Ground-space overlaps and the gap of a 5-state chain with a matrix-product ground state

On an infinite chain with the states |0⟩, |1⟩, |2⟩, |3⟩, |4⟩, Ω has amplitudes ⋯A(s₁)A(s₂)⋯, where
A(0) = [[0,0,0], [0,1,0], [0,0,1]]
A(1) = [[0,0,1], [−1,0,0], [0,1,0]]
A(2) = [[0,1,0], [0,0,−1], [1,0,0]]
A(3) = [[0,1,0], [0,0,0], [−1,0,0]]
A(4) = [[0,1,0], [0,0,1], [0,0,0]]
In H = Σhᵢ, each h projects 2 adjacent sites on the kernel of their density matrix in Ω. Bound the bulk gap Δ.

All bounds are rounded outwards (lower ones down, upper ones up). Percentages come from the printed bounds.

The entries of A(s₁)A(s₂) give the 2-site states that occur in Ω:
(1,1): |12⟩ − |13⟩ − |21⟩ − |31⟩ − |41⟩
(1,2): |11⟩ + |20⟩ + |30⟩ + |40⟩
(1,3): |10⟩ − |22⟩ + |24⟩ − |32⟩ + |34⟩ − |42⟩ + |44⟩
(2,1): −|01⟩ − |22⟩ + |23⟩ + |42⟩ − |43⟩
(2,2): |00⟩ − |12⟩ − |13⟩ − |14⟩ − |21⟩ + |41⟩
(2,3): −|02⟩ + |04⟩ − |11⟩ − |20⟩ + |40⟩
(3,1): |02⟩ − |03⟩ − |11⟩
(3,2): |01⟩ + |10⟩ + |22⟩ + |23⟩ + |24⟩ − |32⟩ − |33⟩ − |34⟩
(3,3): |00⟩ − |12⟩ + |14⟩ + |21⟩ − |31⟩
They span 9 of 25 dimensions. Products of length 2 span all 3×3 matrices and 3 sites have exactly 9 zero-energy states. So on any longer stretch those differ only by their end indices, and Ω is the infinite chain's only one.

Lower bounds. Let εₘ be the least nonzero level of m consecutive terms with open ends. Terms more than 1 apart commute, so their products are ≥ 0, and ‖h‖ ≤ 1. Squaring the block and adding its translates, as Knabe did, then gives Δ ≥ (mεₘ − 1)/(m − 1), which no length below makes positive. A semidefinite program also finds a γ for which H² − γH splits into positive m-term pieces and positive distant products, so Δ ≥ γ.
m | largest matrix | εₘ ≥ | unknowns in the program | γ | seconds
2 | 47 | 0.0535 | 56 | fails (≈ −0.48) | 0.07
3 | 219 | 0.1248 | 2322 | 0.0932 | 7

The transfer map E(X) = ΣA(s)XA(s)ᵀ is [[0,3,1], [1,1,2], [2,1,1]] on X₁₁,X₂₂,X₃₃ and [[0,0,−1], [−1,1,−1], [0,1,0]] on X₁₂,X₂₃,X₃₁ (likewise transposed). From (x − 1)²(x − 4)(x² + 2x + 2)(x² + 1)² = 0 its top eigenvalue is λ = 4, with left eigenvector L = diag(7, 10, 9) and right R = diag(1, 1, 1). The next in modulus is 1.414e^(±0.75πi), so the correlation length is 0.962.

Inner products of n-site ground states are entries of Eⁿ, here block by block:
E²: [[5,4,7], [5,6,5], [3,8,5]]; [[0,−1,0], [−1,0,0], [−1,1,−1]]
E³: [[18,26,20], [16,26,22], [18,22,24]]; [[1,−1,1], [0,0,1], [−1,0,0]]
They fix δ = ‖G_XY G_YZ − G_XYZ‖, where G projects on the zero-energy states of adjacent stretches X, Y, Z. Following Fannes, Nachtergaele and Werner, cover the chain by blocks XY of m terms, s = |X| = |Z| sites apart. Each is at least εₘ(1 − G), and those projectors add up to an operator with gap at least 1 − 2δ. Averaging over the s placements gives Δ ≥ (s/m)εₘ(1 − 2δ):
2+1+2 sites: δ ≤ 0.611, no bound
2+2+2 sites: δ ≤ 0.235, Δ ≥ (2/3)·0.1248·0.53 ≥ 0.0440
Nachtergaele's martingale method instead sorts an excitation by the leftmost site Z at which it leaves the ground space. If YZ has n sites and m terms, X is infinite and δ√n < 1, then Δ ≥ εₘ(1 − δ√n)²/m:
∞+2+1 sites: δ ≤ 0.228, δ√3 ≤ 0.395, Δ ≥ 0.0535·0.605²/2 ≥ 0.00979
∞+3+1 sites: δ ≤ 0.0716, δ√4 ≤ 0.144, Δ ≥ 0.1248·0.856²/3 ≥ 0.0304

One site has density matrix [[19,0,0,0,0], [0,26,0,0,0], [0,0,26,−2,−3], [0,0,−2,16,7], [0,0,−3,7,17]]/104. A single mode Σₓe^(ikx)(Oₓ − ⟨O⟩)Ω is orthogonal to Ω, so Δ is at most its energy f/S, where f and S are the Fourier sums over all x of ⟨O₀†HOₓ⟩ and of the connected Cₓ = ⟨O₀†Oₓ⟩. Cₓ and S come from unrounded values. The 9 best distinct bounds from the |s⟩⟨t|, with k the best multiple of π/2 or π/3 for each O:
O | ⟨O⟩ | C₀, C₁, C₂ | f | k | S | Δ ≤
|0⟩⟨4| | 0 | 17/104, 5/208, 0 | 0.1744 + 0.03241 cos k | 0 | 369/1768 | 0.991
|1⟩⟨0| | 0 | 19/104, 9/416, 5/832 | 0.1988 + 0.02732 cos k | 0 | 0.2419 | 0.935
|1⟩⟨2| | 0 | 1/4, −3/208, −1/64 | 0.2603 − 0.01896 cos k | π/2 | 17/60 | 0.919
|1⟩⟨3| | 0 | 2/13, 7/416, 9/1664 | 0.1604 + 0.03523 cos k | 0 | 535/2652 | 0.970
|1⟩⟨4| | 0 | 17/104, −5/208, −7/832 | 0.170 − 0.0363 cos k | π/2 | 0.182 | 0.935
|2⟩⟨0| | 0 | 19/104, 5/208, 11/1664 | 0.1996 + 0.01465 cos k | 0 | 0.2411 | 0.889
|2⟩⟨1| | 0 | 1/4, −3/208, −1/64 | 0.2813 − 0.005835 cos k | π/2 | 17/60 | 0.993
|2⟩⟨3| | −1/52 | 415/2704, −119/5408, 9/10816 | 0.1776 − 0.007146 cos k | π | 199/1040 | 0.966
|2⟩⟨4| | −3/104 | 0.163, −0.0177, −37/5408 | 0.1836 − 0.02375 cos k | 2π/3 | 0.2003 | 0.976
Optimizing a plane wave of one tensor that replaces the A's on 1, 2, 3 sites (36, 180, 900 parameters, 7 s) gives Δ ≤ 0.230, 0.194, 0.190 at k = 19π/24, 37π/48, 37π/48.

So 0.0932 ≤ Δ ≤ 0.190, a width of 51% of the upper bound. Overlapping blocks reach 23% of the upper bound, and the martingale method 16%.